A few dressed operators in place of all of T1 and T2: 8 electrons in 8 orbitals of the molecule NC1=C[SiH]=C1 with its N–H6 and N–H7 bonds stretched to 1.15 Å

The molecule C₃H₅NSi (SMILES NC1=C[SiH]=C1, with its heavy atoms numbered from the left), with its N–H6 and N–H7 bonds stretched from 1.01 to 1.15 Å. Bond lengths in Å: C2–C3 1.40. We keep 8 electrons in 8 atom-centred combinations of RHF/6-31G orbitals, and freeze the other 36. They are 1 = sp(N→H7), 2 = s(H7), 3 = sp(N→H6), 4 = s(H6), 5 = p(N), 6 = p(C2), 7 = p(C3), 8 = p(Si).

H = Σ h_pq E_pq + ½ Σ (pq|rs)(E_pq E_rs − δ_qr E_ps), where E_pq = a_p†a_q + b_p†b_q, and a and b annihilate up and down electrons. Our bounds are for this finite model, defined by these rounded integrals, with h_pq = h_qp, (pq|rs) = (qp|rs) = (rs|pq) and all others zero. Repulsion integrals under 5 were replaced by their mean field. All energies are in millihartree.
h11 = −3914, h22 = −2570, h33 = −3927, h44 = −2617, h55 = −3598, h66 = −2256, h77 = −1862, h88 = −1254, h12 = −314, h13 = −126, h14 = −81, h15 = 55, h16 = −29, h17 = −3, h23 = −80, h24 = −48, h25 = 42, h26 = 7, h27 = 3, h28 = 3, h34 = −314, h35 = 64, h36 = −16, h37 = 8, h38 = 8, h45 = 42, h46 = 2, h47 = −3, h48 = 1, h56 = −93, h57 = −8, h58 = −20, h67 = −147, h68 = 61, h78 = −79
(11|11) = 909, (11|22) = 486, (11|33) = 717, (11|44) = 367, (11|55) = 674, (11|66) = 314, (11|77) = 191, (11|88) = 144, (22|22) = 774, (22|33) = 366, (22|44) = 245, (22|55) = 372, (22|66) = 224, (22|77) = 147, (22|88) = 126, (33|33) = 909, (33|44) = 486, (33|55) = 674, (33|66) = 314, (33|77) = 201, (33|88) = 143, (44|44) = 772, (44|55) = 372, (44|66) = 223, (44|77) = 180, (44|88) = 121, (55|55) = 711, (55|66) = 322, (55|77) = 197, (55|88) = 146, (66|66) = 606, (66|77) = 311, (66|88) = 226, (77|77) = 572, (77|88) = 240, (88|88) = 362
(12|12) = 13, (13|13) = 68, (14|14) = 6, (15|15) = 67, (23|23) = 6, (25|25) = 5, (34|34) = 13, (35|35) = 67, (45|45) = 5, (67|67) = 5, (68|68) = 5
(11|12) = −6, (11|13) = 24, (11|14) = 26, (11|15) = −14, (11|16) = −5, (11|23) = 7, (11|34) = −26, (11|35) = 14, (11|36) = −5, (11|45) = −6, (11|56) = −11, (11|57) = 7, (11|58) = 6, (11|68) = −5, (22|12) = 20, (22|13) = 14, (22|14) = 15, (22|15) = −11, (22|23) = −19, (22|24) = −7, (22|25) = 12, (22|34) = −5, (22|35) = 10, (33|12) = −26, (33|13) = 24, (33|14) = 7, (33|15) = 14, (33|16) = −5, (33|23) = 27, (33|25) = −5, (33|34) = −7, (33|35) = −15, (33|36) = −5, (33|56) = −10, (33|57) = 7, (33|58) = 7, (33|68) = −6, (44|12) = −5, (44|13) = 15, (44|14) = −19, (44|15) = 10, (44|23) = 15, (44|24) = −7, (44|34) = 20, (44|35) = −11, (44|45) = 11, (55|12) = −15, (55|14) = 15, (55|15) = −31, (55|23) = 15, (55|25) = −9, (55|34) = −15, (55|35) = −31, (55|45) = −9, (55|56) = −8, (55|57) = 6, (55|58) = 7, (55|68) = −6, (66|13) = −22, (66|14) = 5, (66|15) = 9, (66|23) = 5, (66|35) = 9, (66|56) = −9, (66|67) = −5, (66|68) = −10, (77|13) = −10, (77|15) = 5, (77|56) = −5, (88|13) = −6
(13|14) = −6, (13|15) = 7, (13|23) = −6, (13|35) = 7, (15|35) = 22, (15|45) = 5, (25|35) = 5

Can we bound the energy E of the lowest singlet to within 0.7 with a few well-chosen sums of cubic operators? The variational 2-RDM (two-electron reduced density matrix) lower bound, or bootstrap, is a semidefinite program. Its unknowns are the one- and two-body moments (expectation values), and it minimizes ⟨H⟩ under conditions that the true state meets. The moments that it finds, the minimizer, need not be those of any state. They can be taken real, and averaged over spin rotations. We start with the sum rules ⟨N⟩ = 8, ⟨E_pq N⟩ = 8⟨E_pq⟩ and ⟨S²⟩ = 0, and with ⟨O†O⟩ ≥ 0 for every O that removes two electrons (the P condition), adds two (Q) or moves one (G). The three-index conditions T1 and T2 are large, so we impose them only on a few chosen operators, such as eigenvectors of their matrices at the current minimizer. Each can give a separate inequality, or a row of a small matrix, which covers their combinations too. At each step we try further conditions, shortlist them by their results, and from that list keep the cheapest that meets the target, or else the cheapest that gains at least two thirds as much as the best.

For orbital 1, say, α1 = a1†a1, β1 = b1†b1, α1′ = 1 − α1, n1 = E11, m1 = 2 − n1, q1 = n1 − 1, S1 is its spin, and s1 projects on single occupation. A configuration lists the number of electrons in each orbital. The upper bound comes from a trial state, here the lowest singlet eigenvector, at −15338.85. Its main configurations, with their weights rounded down, are 11112020 10.3%, 11112110 8.4%, 11202020 5.9%, 20112020 5.8%, 20112110 4.4%, 11202110 4.3%. Numbers are computed in floating point unless they are called proved. Proved bounds are rounded outwards. Unproved energies and gains can be off by 1 in their last digit, as we round them so that they add up. Working uses the printed numbers, an expectation value given without working uses the unrounded moments, and a 0 may be a small number rounded.

Step 1. P, Q and G give −15346.98, which leaves a gap of 8.13. We show a few of the moments, rounded, in units of 10⁻⁴. We mostly pick ones that differ a lot from the trial state's, or that a test below depends on.
moment | meaning | trial state | minimizer
m5 | holes in p(N) | 2719 | 2942
q6 | excess electrons in p(C2) | −3851 | −3724
s6 | p(C2) singly occupied | 4873 | 5126
S5·S6 | spin correlation of p(N) and p(C2) | −1468 | −1626
S7·S8 | spin correlation of p(C3) and p(Si) | −1534 | −1613
E65 | an electron from p(N) to p(C2) | 5692 | 5729
E87 | an electron from p(C3) to p(Si) | 5708 | 5740
Against the trial state, the minimizer changes the terms of H that move no electrons by −9.6. Among the others, it saves most on moving an electron from p(N) to p(C2) (−1.1), then an electron from p(C3) to p(Si) (−0.5), then a pair from p(N) to sp(N→H6) (−0.5).

Erdahl's T1 condition is ⟨O†O + OO†⟩ ≥ 0 for any sum O of products of three annihilators. The three-body terms cancel. T2 is like T1, but for products of a creator followed by two annihilators.
We count one eigenvector for each spin multiplet, and mark the quartets with a star. T1's lowest eigenvalues are −73, −64, −59, −56, −50, −48, −47, −44, −41, −39, −37, −37, −36*, −36. T2's lowest eigenvalues are −139, −119, −104, −95, −91, −88, −86, −81, −81, −79, −77, −76, −73, −71. The lowest eigenvector of T2 begins 0.33 b7†b7b6 + 0.31 b5†b6b5 + 0.28 a5†b6a5 + 0.23 a7†a7b6 + 0.19 a8†a8b6. These terms carry 37% of its weight, and on their own give ⟨O†O + OO†⟩ = 572, so the small terms are what makes it negative.

To find the numbered tests, we scan thousands of simple three-index inequalities at the minimizer, and pick a few that it breaks, favouring short ones with a large estimated gain.

(1) This tests the amplitude for moving an electron from p(N) to p(C2) with the T1 operators u = a6a7a8 and v = a5a7a8, writing (u,v) for ⟨u†v + vu†⟩.
(u,u) = ⟨α6α7α8 + α6′α7′α8′⟩ = ⟨1 − α6 − α7 − α8 + α6α7 + α6α8 + α7α8⟩ = 10000 − 3138 − 6915 − 1425 + 1012 + 383 + 75 = −8, which is already impossible
(v,v) = ⟨α5α7α8 + α5′α7′α8′⟩ = ⟨α5′ − α5′α7 − α5′α8 + α7α8⟩ = 1471 − 1065 − 444 + 75 = 37
(u,v) = ⟨−a6†a5 + a6†a5α7 + a6†a5α8⟩ = −2864 + 2330 + 558 = 24
For O = 3u − v, (O,O) = 9(−8) + 37 − 6(24) = −179, which is impossible. The trial state gives 72.

T2′ extends T2 by letting each of its two squares add its own single annihilators, on any of the same orbitals, to O. Three sets in braces give the orbitals for each of O's three factors. Eigenvectors halfway to the trial state are taken at the mean of its moments and the minimizer's.
A condition's cost is its number of Lagrange multipliers: one for an equation or inequality, and r(r + 1)/2 for each spin block with r rows, which makes 6304 for P, Q and G. Its gain is the rise in the bound when we add it and solve again.
To search for good orbitals for a type of condition, we estimate the gains of many choices, solve with up to three of the most promising, and list the best. Other candidates may just take the orbitals of a numbered test. In all we solve with 12 conditions, and list 11.
condition | cost | gain
lowest T1 eigenvector | 1 | 0.68
lowest T2 eigenvector | 1 | 1.22
(1) with any coefficients | 3 | 0.18
12 lowest T1 eigenvectors as separate inequalities | 12 | 1.28
12 lowest T2 eigenvectors as separate inequalities | 12 | 1.44
24 lowest T2 eigenvectors as separate inequalities | 24 | 1.50
12 lowest T1 eigenvectors halfway to the trial state as one matrix | 67 | 2.39
12 lowest T1 eigenvectors as one matrix | 78 | 1.57
12 lowest T2 eigenvectors as one matrix | 78 | 1.74
T1 on {7,8}{5,6,7}{5,6,8} | 181 | 0.82
T2′ on the commutators [H, a_p] | 300 | 0.00
We keep the 12 lowest T1 eigenvectors halfway to the trial state as one matrix, and the gap falls to 5.74.

Step 2.
moment | meaning | trial state | minimizer
q6 | excess electrons in p(C2) | −3851 | −3742
S3·S5 | spin correlation of sp(N→H6) and p(N) | 59 | 102
S4·S5 | spin correlation of s(H6) and p(N) | −72 | −118
S6·S7 | spin correlation of p(C2) and p(C3) | −2063 | −2141
E86 | an electron from p(C2) to p(Si) | 2019 | 1968

T1's lowest eigenvalues are −55, −43, −41, −40, −38, −37, −34, −33, −32, −30, −30*, −29, −28*, −28. T2's lowest eigenvalues are −114, −106, −96, −89, −87, −83, −72, −69, −69, −65, −65, −63, −62, −61. The lowest eigenvector of T2 begins 0.32 a7†b6a6 − 0.28 b7†b7b6 − 0.20 b8†b7b6 − 0.19 a8†a7b6 − 0.17 a5†b6a5. These terms carry 29% of its weight, and on their own give ⟨O†O + OO†⟩ = 1288.

(2) This tests the amplitude for moving two electrons from s(H7) and p(N) to p(C2) and p(C3) with the T1 operators u = a6a7a8, v = a5a6a8 and w = a2a5a8.
(u,u) = ⟨α6α7α8 + α6′α7′α8′⟩ = ⟨1 − α6 − α7 − α8 + α6α7 + α6α8 + α7α8⟩ = 0
(v,v) = ⟨α5α6α8 + α5′α6′α8′⟩ = ⟨α5′ − α5′α6 − α5′α8 + α6α8⟩ = 32
(w,w) = ⟨α2α5α8 + α2′α5′α8′⟩ = ⟨α5′ − α2α5′ + α2α8 − α5′α8⟩ = 961
(u,v) = ⟨a7†a5 − a7†a5α6 − a7†a5α8⟩ = 4
(u,w) = ⟨a6†a7†a5a2⟩ = 61
(v,w) = ⟨a6†a2α5′ − a6†a2α8⟩ = −115
For O = 9u − 4v − w, (O,O) = 81(0) + 16(32) + 961 − 72(4) − 18(61) + 8(−115) = −833, which is impossible. The trial state gives 474.

condition | cost | gain
lowest T1 eigenvector | 1 | 0.09
lowest T2 eigenvector | 1 | 0.15
(2) with any coefficients | 6 | 0.04
12 lowest T1 eigenvectors as separate inequalities | 12 | 0.30
12 lowest T2 eigenvectors as separate inequalities | 12 | 0.36
24 lowest T2 eigenvectors as separate inequalities | 24 | 0.44
12 lowest T1 eigenvectors as one matrix | 67 | 0.40
12 lowest T2 eigenvectors as one matrix | 78 | 0.49
T2 on {7,8}†{1,3}{2,4} | 172 | 0.02
12 lowest T1 eigenvectors in one matrix with those kept | 256 | 0.63
We keep the 24 lowest T2 eigenvectors as separate inequalities, and the gap falls to 5.30.

Step 3.
moment | meaning | trial state | minimizer
S1·S5 | spin correlation of sp(N→H7) and p(N) | 59 | 99
S3·S5 | spin correlation of sp(N→H6) and p(N) | 59 | 106
S4·S5 | spin correlation of s(H6) and p(N) | −72 | −121
E65 | an electron from p(N) to p(C2) | 5692 | 5708
E35² | a pair from p(N) to sp(N→H6) | −93 | −143

T1's lowest eigenvalues are −32, −30, −28, −27, −27, −24, −24, −23, −22, −22, −20, −19, −18, −17. T2's lowest eigenvalues are −53, −52, −50, −49, −47, −46, −45, −45, −44, −42, −41, −41, −40, −39. The lowest eigenvector of T2 begins 0.15 a2†b1a1 + 0.14 a2†b7a7 + 0.14 a1†b2a2 − 0.13 b4†b7b6 + 0.13 a6†b7a4. These terms carry 10% of its weight, and on their own give ⟨O†O + OO†⟩ = 288.

We solve with 11 conditions, and list 10.
condition | cost | gain
lowest T1 eigenvector | 1 | 0.05
lowest T2 eigenvector | 1 | 0.18
12 lowest T1 eigenvectors as separate inequalities | 12 | 0.22
12 lowest T2 eigenvectors as separate inequalities | 12 | 0.38
12 lowest T1 eigenvectors as one matrix | 78 | 0.35
12 lowest T2 eigenvectors as one matrix | 78 | 0.57
T1 on {2}{1,2,5}{1,3,4,5} | 151 | 0.09
12 lowest T1 eigenvectors in one matrix with those kept | 277 | 0.59
T2′ on the commutators [H, a_p] | 300 | 0.00
12 lowest T2 eigenvectors in one matrix with those kept | 666 | 0.96
We keep the 12 lowest T2 eigenvectors in one matrix with those kept, and the gap falls to 4.34.

Step 4.
moment | meaning | trial state | minimizer
S1·S5 | spin correlation of sp(N→H7) and p(N) | 59 | 92
S2·S5 | spin correlation of s(H7) and p(N) | −75 | −108
S3·S5 | spin correlation of sp(N→H6) and p(N) | 59 | 93
E15² | a pair from p(N) to sp(N→H7) | −92 | −148
E35² | a pair from p(N) to sp(N→H6) | −93 | −152
Against the trial state, the minimizer changes the terms of H that move no electrons by −6.1. Among the others, it saves most on moving a pair from p(N) to sp(N→H6) (−0.4), then a pair from p(N) to sp(N→H7) (−0.4), then a pair from sp(N→H7) to sp(N→H6) (−0.2).

T1's lowest eigenvalues are −23, −21, −20, −19, −19, −17, −16, −16, −16, −15, −14, −13, −13*, −12. T2's lowest eigenvalues are −36, −33, −32, −31, −30, −30, −29, −28, −28, −27, −26, −26, −26, −25. The lowest eigenvector of T2 begins 0.19 b4†b7b6 − 0.18 b2†b7b6 + 0.17 a4†b6a6 + 0.16 a4†b7a6 − 0.16 a5†b6a3. These terms carry 15% of its weight, and on their own give ⟨O†O + OO†⟩ = 224.

We solve with 10 conditions, and list 9.
condition | cost | gain
lowest T1 eigenvector | 1 | 0.06
lowest T2 eigenvector | 1 | 0.14
12 lowest T1 eigenvectors as separate inequalities | 12 | 0.25
12 lowest T2 eigenvectors as separate inequalities | 12 | 0.31
12 lowest T1 eigenvectors as one matrix | 78 | 0.39
12 lowest T2 eigenvectors as one matrix | 78 | 0.41
12 lowest T1 eigenvectors in one matrix with those kept | 277 | 0.57
T2 on {3,4}†{1,2}{1,2,4,6} | 355 | 0.00
12 lowest T2 eigenvectors in one matrix with those kept | 1176 | 0.67
We keep the 12 lowest T1 eigenvectors in one matrix with those kept, and the gap falls to 3.77.

Step 5.
moment | meaning | trial state | minimizer
n8 | electrons in p(Si) | 2682 | 2775
S2·S5 | spin correlation of s(H7) and p(N) | −75 | −97
S7·S8 | spin correlation of p(C3) and p(Si) | −1534 | −1591
E65 | an electron from p(N) to p(C2) | 5692 | 5704
E87 | an electron from p(C3) to p(Si) | 5708 | 5741

T1's lowest eigenvalues are −18, −16, −14, −13, −13, −12, −12, −11*, −11, −10, −9.6, −9.1, −8.2, −7.5. T2's lowest eigenvalues are −29, −27, −26, −25, −25, −24, −23, −22, −22, −22, −21, −20, −20, −20. The lowest eigenvector of T2 begins 0.22 b7†b7b6 − 0.21 b4†b7b6 − 0.21 a7†b6a6 − 0.14 a4†b7a6 − 0.14 b1†b7b6. These terms carry 18% of its weight, and on their own give ⟨O†O + OO†⟩ = 841.

condition | cost | gain
12 lowest T1 eigenvectors as separate inequalities | 12 | 0.20
12 lowest T2 eigenvectors as separate inequalities | 12 | 0.29
12 lowest T1 eigenvectors as one matrix | 67 | 0.33
12 lowest T2 eigenvectors as one matrix | 78 | 0.43
12 lowest T2 eigenvectors halfway to the trial state as one matrix | 78 | 0.82
24 lowest T1 eigenvectors as one matrix | 192 | 0.47
T1 on {1,3,4}{1,3,4}{2,3,4,6} | 379 | 0.11
12 lowest T1 eigenvectors in one matrix with those kept | 598 | 0.66
12 lowest T2 eigenvectors in one matrix with those kept | 1176 | 0.68
We keep the 12 lowest T2 eigenvectors halfway to the trial state as one matrix, and the gap falls to 2.95.

Step 6.
moment | meaning | trial state | minimizer
S1·S5 | spin correlation of sp(N→H7) and p(N) | 59 | 85
S2·S5 | spin correlation of s(H7) and p(N) | −75 | −102
S2·S7 | spin correlation of s(H7) and p(C3) | −13 | 1
E42 | an electron from s(H7) to s(H6) | −454 | −435
E35² | a pair from p(N) to sp(N→H6) | −93 | −121

T1's lowest eigenvalues are −15, −14, −13, −12, −11, −11*, −9.5, −9.2, −8.8, −8.3, −7.4, −7.4*, −7.0, −6.4. T2's lowest eigenvalues are −24, −24, −23, −23, −21, −20, −20, −20, −19, −19, −18, −18, −17, −17. The lowest eigenvector of T2 begins 0.24 b4†b7b6 + 0.20 b6†b4b3 + 0.17 a4†b7a6 + 0.15 b3†b7b5 + 0.15 a3†b7a5. These terms carry 17% of its weight, and on their own give ⟨O†O + OO†⟩ = 66.

We solve with 10 conditions, and list 9.
condition | cost | gain
lowest T1 eigenvector | 1 | 0.06
12 lowest T1 eigenvectors as separate inequalities | 12 | 0.17
12 lowest T2 eigenvectors as separate inequalities | 12 | 0.18
12 lowest T1 eigenvectors as one matrix | 58 | 0.22
12 lowest T2 eigenvectors as one matrix | 78 | 0.25
24 lowest T2 eigenvectors as one matrix | 256 | 0.34
T1 on {2,7}{5,8}{4,5,6} | 308 | 0.04
12 lowest T1 eigenvectors in one matrix with those kept | 567 | 0.39
12 lowest T2 eigenvectors in one matrix with those kept | 1830 | 0.61
We keep the 12 lowest T2 eigenvectors in one matrix with those kept, and the gap falls to 2.34.

We stop here, at our limit of six steps.

These six additions cost 2942, and fall short of the target. Leaving out each addition in turn would lose 0.00, 0.00, 0.00, 0.50, 0.00 and 0.61. For comparison, P, Q and G would leave 2.48 with all of T1 at a cost of 15792, or 0.17 with all of T2′ at a cost of 164856.

For the conditions that we kept, the Lagrange multipliers write H as a constant plus terms with nonnegative expectation values (a sum-of-squares certificate, too long to print). Rounding them and the trial state, checking in exact arithmetic and rounding the result outwards proves −15341.19 ≤ E ≤ −15338.84.
Evaluating the certificate in the trial state shows where the remaining gap is, rounded so as to add up: 0.11 in P, 0.19 in Q, 0.86 in G, 0.01 in step 1's addition, 0.40 in step 4's addition and 0.77 in step 6's addition. The other conditions have under 0.01 each.